Density-matrix bounds for singlet HSB as the B–S bond stretches, (8e, 7o)

The model geometry, chosen for the singlet, is Cs, with these bond lengths in Å: B–S 1.81; S–H 1.36. Angle: H–S–B 85°. From there B–S is set to r = 1.5, 1.81, 2.2, 2.6, 3.1, 3.6 and 4.5 Å, the pieces moving rigidly. At each point H is the Coulomb Hamiltonian of 8 electrons in the 7 natural orbitals of a ¹A′ CASSCF/cc-pVDZ solution, with 7 inner orbitals (6 a′, 1 a″) kept full. This finite model is defined by its integrals in double precision, and its lower bounds say nothing about the continuum.

Orbitals at 1.81 Å (Cs labels; main atomic weights):
1 (a′): σ(B–S, S–H); S 3p 50%, S 3s 26%
2 (a″): π(B–S); S 3p 87%, B 2p 13%
3 (a′): σ(B–S); S 3p 69%, B 2p 17%
4 (a′): on B; B 2s 73%, B 2p 25%
5 (a′): B 2p
6 (a″): π*(B–S); B 2p 86%, S 3p 13%
7 (a′): σ*(B–S); B 2p 36%, S 3p 32%, non-valence 14%

E(r) is H's lowest singlet eigenvalue, in millihartree (mEh) from −422.715 hartree. The correlation energy will mean its depth below the restricted Hartree–Fock solution of H that is reached from Φ, the closed-shell determinant of these orbitals with most weight in that state. How do the lower bounds hold up along this path, and do MP2 or coupled cluster fall below them?

Energy bounds are rounded outwards (lower ones down, upper ones up), and MP2, CCSD and CCSD(T) energies towards E. The bounds' gaps, and the percentages that follow, come from the printed numbers.

⟨H⟩ is linear in the one- and two-electron density matrices (the moments), so its minimum under conditions that every state obeys is a lower bound, here certified in interval arithmetic. The minimizing moments are called the optimum. With annihilators a, occupations n = a†a and their total N, ⟨B†B⟩ ≥ 0 for any linear combination B of monomials aa (D), a†a† (Q) or a†a (G). For aaa (T1) or a†aa (T2), the three-electron terms cancel in ⟨B†B + BB†⟩ ≥ 0. The moments are spin-invariant, and obey the sum rules ⟨X(N − 8)⟩ = ⟨XS_z⟩ = 0 for X = 1 or a†a.

Full CI gives the trial state Ψ (¹A′), which is numerically exact, so the gaps below are the lower bounds' own slack.
r | natural occupations | weight of Φ | correlation energy | E ≤
1.5 Å | 1.99 1.98 1.97 1.91 0.09 0.03 0.02 | 0.93 | 57.7 | 6.558
1.81 Å | 2.00 1.98 1.98 1.88 0.08 0.06 0.03 | 0.92 | 59.5 | −60.328
2.2 Å | 2.00 1.98 1.96 1.87 0.08 0.07 0.05 | 0.90 | 65.8 | −38.533
2.6 Å | 2.00 1.97 1.92 1.86 0.11 0.08 0.07 | 0.88 | 73.7 | 0.353
3.1 Å | 2.00 1.95 1.89 1.75 0.25 0.10 0.06 | 0.81 | 89.0 | 38.559
3.6 Å | 2.00 1.97 1.89 1.51 0.49 0.09 0.06 | 0.70 | 113 | 59.079
4.5 Å | 2.00 2.00 1.89 1.17 0.83 0.05 0.05 | 0.55 | 157 | 68.608

Lower bounds, with each gap as a share of the correlation energy:
r | DQ | DQG | DQG+T1 | DQG+T1+T2
1.5 Å | −151.6 (274%) | −0.02 (11%) | 4.40 (3.7%) | 6.387 (0.30%)
1.81 Å | −201.1 (237%) | −66.41 (10%) | −62.80 (4.2%) | −60.544 (0.36%)
2.2 Å | −184.7 (222%) | −44.85 (9.6%) | −41.72 (4.8%) | −38.717 (0.28%)
2.6 Å | −181.9 (247%) | −6.56 (9.4%) | −3.70 (5.5%) | 0.206 (0.20%)
3.1 Å | −232 (304%) | 31.86 (7.5%) | 33.81 (5.3%) | 38.450 (0.12%)
3.6 Å | −269 (290%) | 53.07 (5.3%) | 54.37 (4.2%) | 59.029 (0.044%)
4.5 Å | −296 (232%) | 63.46 (3.3%) | 64.53 (2.6%) | 68.601 (0.0045%)
mean seconds | 0.09 | 0.2 | 0.3 | 2.2

Next is the DQG optimum, uncertified. An eigenvalue is the least value of a condition's mean square over B with coefficients of norm 1 (– if above −10⁻⁵). At 4.5 Å another singlet is so close that the optimum may resemble a mixture of states.
r | DQG gap | largest difference from Ψ's occupations | T1 eigenvalue | T2 eigenvalue | gap closed by T1
1.5 Å | 6.578 | 0.0066 | −0.0057 | −0.010 | 67%
1.81 Å | 6.082 | 0.021 | −0.0079 | −0.012 | 59%
2.2 Å | 6.317 | 0.030 | −0.0090 | −0.014 | 50%
2.6 Å | 6.913 | 0.035 | −0.016 | −0.021 | 41%
3.1 Å | 6.699 | 0.041 | −0.021 | −0.033 | 29%
3.6 Å | 6.009 | 0.055 | −0.020 | −0.043 | 22%
4.5 Å | 5.148 | 0.037 | −0.020 | −0.048 | 21%

At 1.81 Å, Ψ has the leading weights |2222000⟩ 0.917, |2220200⟩ 0.039, |2220020⟩ 0.019 (digits are occupations of that point's natural orbitals, in order). The DQG optimum violates T1, for example on orbitals 4 [on B], 5 [B 2p] and 6 [π*(B–S)]. Take B₁ = a₆↓a₆↑a₅↑ and B₂ = a₅↑a₄↓a₄↑ (braces are anticommutators).
rounded mean of | Ψ | DQG
{B₁†, B₁} = n₅↑n₆↑n₆↓ + (1−n₅↑)(1−n₆↑)(1−n₆↓) = 1 − n₅↑ − n₆↑ − n₆↓ + n₅↑n₆↑ + n₅↑n₆↓ + n₆↑n₆↓ | 0.926 | 0.921
{B₂†, B₂} = n₄↑n₄↓n₅↑ + (1−n₄↑)(1−n₄↓)(1−n₅↑) | 0.022 | 0.019
{B₁†, B₂} = [n₅↑ + (1−n₅↑)]a†₆↑a†₆↓a₄↓a₄↑ = a†₆↑a†₆↓a₄↓a₄↑ | −0.135 | −0.146
In the last column the cross term's size exceeds the Cauchy–Schwarz limit √(0.921×0.019) = 0.132. For B = B₁ + 5B₂, ⟨B†B + BB†⟩ = 0.921 + 25×0.019 − 10×0.146 = −0.064, against 0.126 in Ψ. Alone, this 2×2 block gives E ≥ −65.97, closing 7.2% of the gap.

That optimum also violates T2, for example on orbitals 2 [π(B–S)], 4 [on B] and 6 [π*(B–S)]. Take B₁ = a†₆↓a₄↑a₂↑ and B₂ = a†₄↓a₆↑a₂↑.
rounded mean of | Ψ | DQG
{B₁†, B₁} = n₂↑n₄↑(1−n₆↓) + (1−n₂↑)(1−n₄↑)n₆↓ = n₆↓ + n₂↑n₄↑ − n₂↑n₆↓ − n₄↑n₆↓ | 0.926 | 0.924
{B₂†, B₂} = n₂↑(1−n₄↓)n₆↑ + (1−n₂↑)n₄↓(1−n₆↑) | 0.020 | 0.020
{B₁†, B₂} = −[n₂↑ + (1−n₂↑)]a†₄↑a†₄↓a₆↓a₆↑ = −a†₄↑a†₄↓a₆↓a₆↑ | 0.135 | 0.146
In the last column the cross term's size exceeds the Cauchy–Schwarz limit √(0.924×0.020) = 0.136. For B = B₁ − 6B₂, ⟨B†B + BB†⟩ = 0.924 + 36×0.020 − 12×0.146 = −0.108, against 0.026 in Ψ. Alone, this 2×2 block gives E ≥ −66.29, closing 2.0% of the gap.

At 2.6 Å, where the DQG gap is largest in mEh, Ψ has the leading weights |2222000⟩ 0.877, |2220002⟩ 0.020, |2220200⟩ 0.015. The DQG optimum violates T1, for example on orbitals 3 [σ(B–S)] and 4, 5 [σ*(B–S)]. Take B₁ = a₅↑a₃↓a₃↑ and B₂ = a₅↑a₄↑a₃↓.
rounded mean of | Ψ | DQG
{B₁†, B₁} = n₃↑n₃↓n₅↑ + (1−n₃↑)(1−n₃↓)(1−n₅↑) = 1 − n₃↑ − n₃↓ − n₅↑ + n₃↑n₃↓ + n₃↑n₅↑ + n₃↓n₅↑ | 0.0259 | 0.0207
{B₂†, B₂} = n₃↓n₄↑n₅↑ + (1−n₃↓)(1−n₄↑)(1−n₅↑) | 0.0204 | 0.0081
{B₁†, B₂} = −[n₃↓n₅↑ − (1−n₃↓)(1−n₅↑)]a†₃↑a₄↑ = (1 − n₃↓ − n₅↑)a†₃↑a₄↑ | −0.0197 | −0.0176
In the last column the cross term's size exceeds the Cauchy–Schwarz limit √(0.0207×0.0081) = 0.0129. For B = B₁ + B₂, ⟨B†B + BB†⟩ = 0.0207 + 0.0081 − 2×0.0176 = −0.0064, against 0.0069 in Ψ. Alone, this 2×2 block gives E ≥ −6.45, closing 1.6% of the gap.

That optimum also violates T2, for example on orbitals 2 [S 3pπ] and 6 [B 2pπ]. For B = a†₆↓a₆↑a₂↑, {B†, B} = n₂↑n₆↑(1−n₆↓) + (1−n₂↑)(1−n₆↑)n₆↓ = n₆↓ + n₂↑n₆↑ − n₂↑n₆↓ − n₆↑n₆↓ has the rounded mean 0.000 in Ψ, but −0.003 in that optimum. Alone, this inequality gives E ≥ −6.52, closing 0.6% of the gap.

At 4.5 Å, Ψ has the leading weights |2222000⟩ 0.552, |2220200⟩ 0.393, |2202002⟩ 0.016. The DQG optimum violates T2, for example on orbitals 3 [B 2s], 4 [σ(B–S)] and 5 [σ*(B–S)]. Take B₁ = a†₃↓a₅↑a₃↑ and B₂ = a†₅↓a₅↑a₄↑.
rounded mean of | Ψ | DQG
{B₁†, B₁} = n₃↑(1−n₃↓)n₅↑ + (1−n₃↑)n₃↓(1−n₅↑) = n₃↓ − n₃↑n₃↓ + n₃↑n₅↑ − n₃↓n₅↑ | 0.000 | 0.002
{B₂†, B₂} = n₄↑n₅↑(1−n₅↓) + (1−n₄↑)(1−n₅↑)n₅↓ | 0.000 | −0.001
{B₁†, B₂} = [n₅↑ + (1−n₅↑)]a†₃↑a†₅↓a₄↑a₃↓ = a†₃↑a†₅↓a₄↑a₃↓ | 0.000 | 0.022
The last column's −0.001 for B₂ is already impossible, and the cross term makes it worse. For B = B₁ − B₂, ⟨B†B + BB†⟩ = 0.002 − 0.001 − 2×0.022 = −0.043, against 0.000 in Ψ. Alone, this 2×2 block, the better of two tried, gives E ≥ 63.96, closing 9.7% of the gap.

MP2, CCSD (iterated from the CISD amplitudes) and CCSD(T) are floating-point values for the same H, on the restricted Hartree–Fock solution that Φ relaxes to. A value below a lower bound is marked with the first rung that shows it. Unmarked values lie above E.
r | HOMO–LUMO gap (hartree) | MP2 | CCSD | CCSD(T)
1.5 Å | 0.48 | 25.3 | 6.96 | 6.717
1.81 Å | 0.49 | −36.9 | −59.23 | −60.07
2.2 Å | 0.46 | −10.8 | −36.3 | −37.80
2.6 Å | 0.40 | 33.0 | 4.2 | 2.13
3.1 Å | 0.32 | 80.3 | 42.7 | 41.0
3.6 Å | 0.23 | 113.4 | 60.17 | 59.69
4.5 Å | 0.15 | 134.1 | 68.488 < DQG+T1+T2 | 68.758
CCSD is below this H's exact energy at 4.5 Å, by at least 68.601 − 68.488 = 0.113 mEh (0.072% of the correlation energy).

One point's lower bound and another's upper bound enclose E(4.5 Å) − E(1.81 Å), which the trial energies put at 128.936.
conditions | at least | at most | width over that
DQG | 63.46 − (−60.328) = 123.788 | 68.608 − (−66.41) = 135.018 | 8.7%
DQG+T1 | 64.53 − (−60.328) = 124.858 | 68.608 − (−62.80) = 131.408 | 5.1%
DQG+T1+T2 | 68.601 − (−60.328) = 128.929 | 68.608 − (−60.544) = 129.152 | 0.17%
DQG proves that 1.81 Å is the lowest of these points in this orbital space, whereas DQ cannot rule out 1.5 Å, 2.2 Å, 2.6 Å, 3.1 Å, 3.6 Å or 4.5 Å.